Five strictly correlated electrons in a Gaussian cloud with a Gaussian core

In continuous three-dimensional space, five electrons have a density ρ that is the sum of a part ∝ exp(−r²), holding 1.5, and a part ∝ exp(−r²/9), holding 3.5. Pairs at distance d repel with w = 1/d. V is the least mean repulsion of any plan, a joint distribution of the 5 positions with density ρ.

Bounds on V and on integrals are rounded outwards (lower ones down, upper ones up), and percentages come from the printed numbers. The tangent's constant term is rounded down.

For a closed-form bound, project each position stereographically to a unit vector X in four dimensions, with r = 2.2 on the equator. Then 1/d = cc′/|X − X′| for c² = 4.4/(4.84 + r²). By its tangent in |X − X′|² near 1.6², 1/|X − X′| is at least 0.6933 + 0.2441 X·X′. The pair sums are squares of Σc and ΣcX less self-terms, and a mean square is at least the squared mean. With ∫ρc ≥ 3.190, ∫ρc² ≤ 2.214 and |∫ρcX| ≥ 0.40, this gives V ≥ ½[0.6933(3.190² − 2.214) + 0.2441(0.40² − 2.214)] ≥ 2.50.

Upper bounds. The mean number N(r) within r is 1, 2, … at r = 1.18, 1.97, 3.00, 4.13. Cut ρ into 2000 thin shells of equal weight, deal them into 400 equally likely configurations, optimize each one's angles and rotate it at random. Placing electrons at N(r) = t, 1 + t, 2 + t, … for 0 < t < 1 gives V ≤ 2.55634, the zigzag t, 2 − t, 2 + t, 4 − t, 4 + t gives 2.51829, and annealing the deal gives 2.51503 (4 s).

Lower bounds. Suppose w ≥ g = u(r) + u(r′) + Σ_{l≤L} K_l(r, r′) P_l(cos θ) at all radii and mutual angles θ, where each kernel K_l is positive semidefinite. Summed over all pairs and self-pairs, its term is a sum of squared multipole moments, which average at least those of ρ (zero for l > 0). So V ≥ 4∫ρu + ½∬ρρK₀ − ½Σ∫ρK_l(r, r). A semidefinite program finds g in 18 radial splines, and interval arithmetic checks it everywhere, lowering it slightly where needed. Gaps to the best plan are relative to its repulsion:
L | unknowns | V ≥ | gap | time | g at r = r′ = 2.5
0 | 171 | 2.14676 | 15% | 4 s | 0.200
1 | 342 | 2.51468 | 0.014% | 5 s | 0.277 + 0.095 cos θ
2 | 513 | 2.51469 | 0.014% | 7 s | 0.279 + 0.098 cos θ + 0.003 P₂
3 | 684 | no gain | 0.014% | 9 s | 0.279 + 0.098 cos θ + 0.003 P₂
4 | 855 | 2.51470 | 0.013% | 10 s | 0.279 + 0.098 cos θ + 0.003 P₂
Terms of g under 0.0005 in size are left out.

So 2.51470 ≤ V ≤ 2.51503. What follows is uncertified.

The bound's derivative approximates the Kantorovich potential v = δV/δρ; a trap −v would balance the repulsion. The last three columns are averages over the best plan, for an electron at r and for the count within r:
r | N(r) | ρ | v − v(5.8) | r² × outward force | distance to nearest neighbour | count's variance
0.58 | 0.20 | 0.21 | 1.06 | 0.07 | 2.3 | 0.16
0.91 | 0.60 | 0.14 | 0.981 | 0.22 | 2.2 | 0.24
1.2 | 1.04 | 0.084 | 0.899 | 0.43 | 2.2 | 0.16
1.6 | 1.59 | 0.038 | 0.777 | 0.78 | 2.3 | 0.28
2 | 2.03 | 0.020 | 0.659 | 1.15 | 2.5 | 0.30
2.5 | 2.51 | 0.012 | 0.524 | 1.58 | 2.8 | 0.27
3 | 3.00 | 0.0086 | 0.406 | 1.96 | 3.1 | 0.21
3.5 | 3.47 | 0.0060 | 0.306 | 2.27 | 3.5 | 0.27
4 | 3.90 | 0.0039 | 0.220 | 2.53 | 3.9 | 0.30
4.7 | 4.37 | 0.0020 | 0.120 | 2.82 | 4.5 | 0.25
5.8 | 4.80 | 0.00055 | 0 | 3.14 | 5.4 | 0.16

How closely the rounded series for g follow w at r = r′ = 2.5:
θ | w | L = 1 | L = 2 | L = 4
15° | 1.532 | 0.369 | 0.376 | 0.376
30° | 0.773 | 0.359 | 0.366 | 0.366
45° | 0.523 | 0.344 | 0.349 | 0.349
60° | 0.400 | 0.325 | 0.328 | 0.328
75° | 0.329 | 0.302 | 0.303 | 0.303
90° | 0.283 | 0.277 | 0.278 | 0.278
105° | 0.252 | 0.252 | 0.252 | 0.252
120° | 0.231 | 0.230 | 0.230 | 0.230
150° | 0.207 | 0.195 | 0.196 | 0.196
180° | 0.200 | 0.182 | 0.184 | 0.184

Each program's dual is a relaxed pair distribution. In any plan 5 + 2⟨Σ_{i<j} P_l(cos θ)⟩ is a mean square, but these distributions need to keep it nonnegative only for l ≤ L:
l | L = 1 | L = 2 | L = 4 | plan
1 | 0.4 | 0.4 | 0.4 | 0.3
2 | 0.5 | 0.5 | 0.4 | 0.4
3 | 9 | 9 | 9 | 8
4 | 6 | 6 | 6 | 6
5 | 4 | 4 | 4 | 3
6 | 5 | 5 | 5 | 5

Some of the plan's configurations, as radii and angles from the outermost, with their repulsion before rounding:
4.1 at 0°, 3.7 at 121°, 2.4 at 110°, 2.0 at 105°, 0.45 at 56°: repulsion 2.56
5.7 at 0°, 3.1 at 125°, 2.4 at 113°, 1.8 at 98°, 0.68 at 42°: repulsion 2.51
4.3 at 0°, 3.4 at 122°, 3.2 at 120°, 1.3 at 91°, 0.84 at 76°: repulsion 2.53
5.3 at 0°, 3.9 at 141°, 2.2 at 109°, 1.4 at 87°, 0.98 at 70°: repulsion 2.50
4.7 at 0°, 3.9 at 133°, 2.6 at 114°, 1.1 at 82°, 1.1 at 81°: repulsion 2.51